Choosing moments to bound the energy of a C₁₁H₁₁ radical with one square in the Pariser–Parr–Pople model

The molecule is C₁₁H₁₁, with the SMILES [CH2]C1=CC(=C)C1=CC(=C)C=C. Its 11 carbons, numbered in that order, have one π orbital each, and the 11 bonds are 1–2–3–4–5, 6–7–8–9, 10–11, 2–6, 4–6 and 8–10. The Hamiltonian is H = −t Σ hᵢⱼ + U Σ nᵢ↑nᵢ↓ + Σ Vᵢⱼ(nᵢ − 1)(nⱼ − 1), where hᵢⱼ = Σσ (c†ᵢσ cⱼσ + h.c.) hops along a bond. Here t = 2.4 eV and U = 11.26 eV. The geometry is idealized as flat, with bonds of 1.4 Å, regular rings, radial bonds from the rings and 120° angles in the chains; 2–6–7–8, 6–7–8–10 and 7–8–10–11 are trans. The last sum has each pair of atoms once. At r Å apart, Vᵢⱼ is Ohno's form U/√(1 + (Ur/14.4)²) rounded to 0.01 eV, which at the shortest distances gives 7.59 eV at 1.40 Å, 6.11 eV at 1.98 Å and 5.31 eV at 2.39 Å.

E₀ is the lowest energy of this finite lattice model with 11 π electrons. Which of 11 families of constraints raise a lower bound on it most?

Bounds are rounded outwards (lower ones down, upper ones up). Unless stated otherwise, gaps and percentages come from the printed numbers.

The Hückel levels are ±5.711, ±4.400, ±2.400, ±2.108, ±1.085 and 0 eV, so 11 free electrons leave an open shell, with one in the orbital at 0 eV, at a total of −31.41 eV. With the interaction, the best determinant found gives E₀ ≤ −20.721 eV, and a Lanczos vector of spin 1/2 over 213,444 determinants gives E₀ ≤ −22.264 eV. Their difference, 1.543 eV, serves as the correlation energy.

A ground state chosen with total Sᶻ = ½ makes the matrix ⟨A†B⟩ positive semidefinite for A, B in any list of operators, and has ⟨A†(Σnᵢ − 11)⟩ = ⟨A†(Sᶻ − ½)⟩ = 0, so the least ⟨H⟩ under these conditions is a lower bound. The first list has 1, cᵢσ, nᵢ, nᵢ↑nᵢ↓, cᵢ↑cᵢ↓, the spins Sᵢ and their adjoints. Averaging over particle–hole conjugation leaves 462 unknown moments, and the bound is −31.409 eV, which up to rounding is no better than dropping the interaction. No state has the optimal moments found. They make atom 8 empty, single and double with probabilities p₀ = 0.000, p₁ = 1.000 and p₂ = 0.000, for which Cauchy–Schwarz limits √(⟨h₇₈⟩² + ⟨h₈₉⟩² + ⟨h₈,₁₀⟩²) to √(8p₁)(√p₀ + √p₂) = 0.00, yet they have √(0.877² + 1.602² + 0.807²) = 2.00.

At atom 2 the equations of motion are
  [c₂↑, H] = −2.4c₁↑ − 2.4c₃↑ − 2.4c₆↑ + 11.26n₂↓c₂↑ + φc₂↑,
  [n₂↓c₂↑, H] = 11.26n₂↓c₂↑ + φn₂↓c₂↑ − 2.4(n₂↓c₁↑ − S⁻₂c₁↓ + c†₁↓c₂↑c₂↓) − 2.4(n₂↓c₃↑ − S⁻₂c₃↓ + c†₃↓c₂↑c₂↓) − 2.4(n₂↓c₆↑ − S⁻₂c₆↓ + c†₆↓c₂↑c₂↓),
where φ = 7.59(n₁ − 1) + 7.59(n₃ − 1) + 7.59(n₆ − 1) + 6.11(n₄ − 1) + … is the potential of the other atoms.
They suggest some of these 11 candidates, each taken together with adjoints, spin-rotated images and i ↔ j:
- Hubbard operators: nᵢ↓cᵢ↑ on the 11 atoms
- hops: Σσ c†ᵢσ cⱼσ on the 11 bonds
- triplet pairs: cᵢ↑cⱼ↑ on the 11 bonds
- spin-dressed electrons: Sᶻᵢcⱼ↑ + S⁻ᵢcⱼ↓ on the 11 bonds
- charge-dressed electrons: nᵢcⱼ↑ on the 11 bonds
- pair-dressed holes: c†ⱼ↓cᵢ↑cᵢ↓ on the 11 bonds
- spin-3/2 operators: S⁺ᵢcⱼ↓ on the 11 bonds
- exchange operators: Sᵢ·Sⱼ on the 11 bonds
- distant spin dressings: Sᶻᵢcₖ↑ + S⁻ᵢcₖ↓ on the 13 pairs i, k two bonds apart
- distant pair dressings: c†ₖ↓cᵢ↑cᵢ↓ on the 13 pairs i, k two bonds apart
- two-site density matrices: ρ ⪰ 0 on the 11 bonds

Each round tries every candidate left. The table gives the share of the remaining gap that it closes, and the best is kept. A row ends when its family is kept, and too large means over 3500 moments. Nothing tried in round 6 reaches 2%, so we stop there. Figures for sets whose bounds aren't printed use unrounded values.

candidate | round 1 | round 2 | round 3 | round 4 | round 5 | round 6
Hubbard operators | 56%
hops | 49% | 28% | 19% | 36%
triplet pairs | 0% | 0% | 0% | 0% | 0.1% | 0%
spin-dressed electrons | 0% | 10% | 26%
charge-dressed electrons | 45% | 46%
pair-dressed holes | 34% | 2% | 21% | 14% | too large | too large
spin-3/2 operators | 0% | 0.4% | 1% | too large | too large | too large
exchange operators | 0% | 0% | 0% | 0% | 8% | 0.3%
distant spin dressings | 0% | 9% | 12% | too large | too large | too large
distant pair dressings | 3% | 9% | 4% | too large | too large | too large
two-site density matrices | 31% | 9% | 0.2% | 0.1% | 24%

round | added | moments | largest block | seconds for the kept set | E₀ ≥ | gap/correlation energy
1 | Hubbard operators | 627 | 22 | 0.2 | −26.245 | 258%
2 | charge-dressed electrons | 1226 | 44 | 1.3 | −24.413 | 139%
3 | spin-dressed electrons | 2192 | 66 | 8.9 | −23.864 | 104%
4 | hops | 2455 | 66 | 11 | −23.281 | 66%
5 | two-site density matrices | 2455 | 66 | 11 | −23.038 | 50%

The pair-dressed holes work together with the charge-dressed electrons: they raise the bound by 0.093 eV in round 2, but by 0.450 eV in round 3. Once the Hubbard operators are in, the gain from hops falls from 4.435 eV to 1.103 eV. Leaving one family out of the final set multiplies its gap by 1.52 (Hubbard operators), 1.71 (charge-dressed electrons), 1.98 (spin-dressed electrons), 2.1 (hops) and 1.31 (two-site density matrices).

Here are some uncertified moments of the optima found, beside the trial state's. Spin correlations are left out where the energy needn't fix them yet.

moment | round 1 | round 2 | round 5 | trial state
⟨n₁↑n₁↓⟩ | 0.105 | 0.116 | 0.122 | 0.132
⟨n₂↑n₂↓⟩ | 0.220 | 0.198 | 0.196 | 0.195
⟨n₃↑n₃↓⟩ | 0.122 | 0.127 | 0.134 | 0.140
⟨n₄↑n₄↓⟩ | 0.211 | 0.202 | 0.196 | 0.196
⟨n₅↑n₅↓⟩ | 0.125 | 0.128 | 0.126 | 0.134
⟨h₁₂⟩ | 1.372 | 1.419 | 1.382 | 1.447
⟨h₂₃⟩ | 1.004 | 0.962 | 0.955 | 0.940
⟨h₂₆⟩ | 0.744 | 0.700 | 0.697 | 0.593
⟨h₃₄⟩ | 0.958 | 0.950 | 0.948 | 0.931
⟨h₄₅⟩ | 1.448 | 1.462 | 1.395 | 1.451
⟨S₁·S₂⟩ | – | – | −0.317 | −0.333
⟨S₂·S₃⟩ | – | – | −0.180 | −0.160
⟨S₂·S₆⟩ | – | – | −0.102 | −0.057
⟨S₃·S₄⟩ | – | – | −0.180 | −0.158

The mean occupations per one-electron orbital, each rounded on its own, are:

level | round 1 | round 2 | round 5 | trial state
−5.711 | 1.997 | 1.989 | 1.978 | 1.972
−4.400 | 1.995 | 1.982 | 1.964 | 1.955
−2.400 | 1.948 | 1.936 | 1.903 | 1.897
−2.108 | 1.934 | 1.922 | 1.912 | 1.915
−1.085 | 1.783 | 1.726 | 1.797 | 1.846
0.000 | 1.000 | 1.000 | 1.000 | 1.000
1.085 | 0.217 | 0.274 | 0.203 | 0.154
2.108 | 0.066 | 0.078 | 0.088 | 0.085
2.400 | 0.052 | 0.064 | 0.097 | 0.103
4.400 | 0.005 | 0.018 | 0.036 | 0.045
5.711 | 0.003 | 0.011 | 0.022 | 0.029

With the multipliers checked in interval arithmetic, the families kept give −23.038 ≤ E₀ ≤ −22.264 eV. For the plain Hubbard model on the same graph, in units of t, here is the bracket with the first list and Hubbard operators, and the share of it that one more family closes.

model | Hubbard, U = 1t | Hubbard, U = 2t | Hubbard, U = 4t
E₀ ≤ | −10.662 | −8.712 | −6.025
E₀ ≥ | −10.836 | −9.189 | −6.934
hops | 0% | 0% | 0%
triplet pairs | 0% | 0% | 0%
spin-dressed electrons | 56% | 58% | 58%
charge-dressed electrons | 25% | 18% | 16%
pair-dressed holes | 17% | 10% | 6%
spin-3/2 operators | 2% | 1% | 1%
exchange operators | 0% | 0% | 0%
distant spin dressings | 44% | 39% | 32%
distant pair dressings | 13% | 7% | 3%
two-site density matrices | 0% | <0.1% | 0.1%